The head of the 1 ← 0 band of ²⁴Mg¹⁴N⁺

For the ³Σ⁻ state of ²⁴Mg¹⁴N⁺, with electron spin ignored, let ρ = r/(2.035 Å) > 0 be the scaled bond length and z = 1 − 1/ρ. At rotational quantum number J, in cm⁻¹,

H_J = 0.4604(−d²/dρ² + J(J + 1)/ρ²) + V, V = 138600z² − 227000z³ − 165000z⁴ − 145000z⁵ + 2500000z⁶.

The constant B = 0.4604 belongs to the reduced mass 8.8413 u. V was fitted to B3LYP/def2-TZVPP energies from 1.77 to 2.58 Å (rms error 2 cm⁻¹ about its unrounded minimum) and made to keep a single well outside that range; the rounded numbers define H_J.

Its eigenvalues are E(v, J), v = 0, 1, …. The R branch has lines R(J) = E(1, J + 1) − E(0, J). Find a J at which they stop rising and turn back, and prove it. All claims are about this model, not about experiment.

Bounds, including derived ones, are rounded outwards (lower ones down, upper ones up). Widths come from the rounded bounds, not all of which are printed.

An uncertified grid solution has rotational constants B₀ = 0.457041 and B₁ = 0.450193. With m = J + 1 the lines are then near 491.56 + 0.907234m − 0.006848m², highest at J ≈ 65.2. The centrifugal term −4Dm³, with D = 0.4604²/138600 = 1.53×10⁻⁶, moves this to 60.2, and the grid's own lines peak at J = 58. A proof needs opposite signs for

R(58) − R(57) = E(1, 59) − E(1, 58) − E(0, 58) + E(0, 57),
R(59) − R(58) = E(1, 60) − E(1, 59) − E(0, 59) + E(0, 58).

Upper bounds alone decide neither. Sharp lower bounds up to v = 1 need a rough one on v = 2. Sturm's theorem gives V ≥ 66700(z + 0.008)² − 9 on z < 1. This Kratzer potential has the exact levels 66700·1.008²·(1 − g/n²) − 9, with g = 66700/0.4604 = 144874.023 and n = v + ½ + √(g + (J + ½)²). Hence E(2, 57) ≥ 2355.4 (n = 387.441908), E(2, 58) ≥ 2406.3 (n = 387.592551), E(2, 59) ≥ 2457.9 (n = 387.745730) and E(2, 60) ≥ 2510.3 (n = 387.901443).

At J = 59, the 2 functions ρ^(525 + k) exp(−514ρ), k = 0, 1, have Ritz values θ = 1849.30, 2316.62, rounded up. The residuals (H − θᵢ)φᵢ of the Ritz vectors have the Gram matrix

G ≈ [279.9, −126.7; −126.7, 1040].

The distances to 2457.9 are d = 608.6, 141.3. Lehmann's lower bounds are the eigenvalues of the matrix form of Temple's formula,

θᵢδᵢⱼ − Gᵢⱼ/√(dᵢdⱼ) ≈ [1848.84, 0.43; 0.43, 2309.25],

namely E(0, 59) ≥ 1848.83 and E(1, 59) ≥ 2309.25.

The table's first two rows take their upper bounds from ρ^525 to ρ^526, times exp(−514ρ), and each later row adds one power at either end. Widths of enclosures are relative to 2B = 0.9208, the spacing of lines near the band's origin. Bounds that are not printed are kept to 7 decimals. Lehmann's times leave out optimizing the Kratzer potential and the exponents.

lower bounds | width of E(0, 59) | width of E(1, 59) | R(58) − R(57) | R(59) − R(58) | time
Kratzer | 7630% | 21400% | [−267, 268] | [−267, 268] | 300 ms
Lehmann, 2 functions | 51% | 800% | [−8, 9] | [−8, 8] | 20 ms
Lehmann, 4 functions | 0.87% | 770% | [−8, 8] | [−8, 8] | 20 ms
Lehmann, 6 functions | 0.11% | 3.2% | [−0.028, 0.034] | [−0.046, 0.016] | 30 ms
Lehmann, 8 functions | 0.00036% | 0.25% | [0.0004, 0.0047] | [−0.0181, −0.0130] | 30 ms
Lehmann, 10 functions | 2.2×10⁻⁵% | 0.011% | [0.00261, 0.00282] | [−0.01552, −0.01529] | 40 ms
Lehmann, 12 functions | 1.1×10⁻⁵% | 0.00017% | [0.0027204, 0.0027234] | [−0.0154049, −0.0154011] | 50 ms

Both signs are first decided with 8 functions. The last row gives

J | E(0, J) | E(1, J + 1) | R(J)
57 | [1744.6668488, 1744.6668489] | [2264.0581406, 2264.0581418] | [519.3912917, 519.3912930]
58 | [1796.4593860, 1796.4593861] | [2315.8533995, 2315.8534011] | [519.3940134, 519.3940151]
59 | [1849.1009569, 1849.1009570] | [2368.4795672, 2368.4795692] | [519.3786102, 519.3786123]

So the R branch of ²⁴Mg¹⁴N⁺ turns back at J = 58, about 27.8 cm⁻¹ above the band's origin. The rigid estimate 65.2 is 7 lines too late, and the corrected one, 60.2, is 2 lines too late.

Gaps and ratios use the printed bounds unless stated. Intermediate decimals and uncertified values are each rounded from full precision, but the formula for the lines and both estimates of J use the printed constants.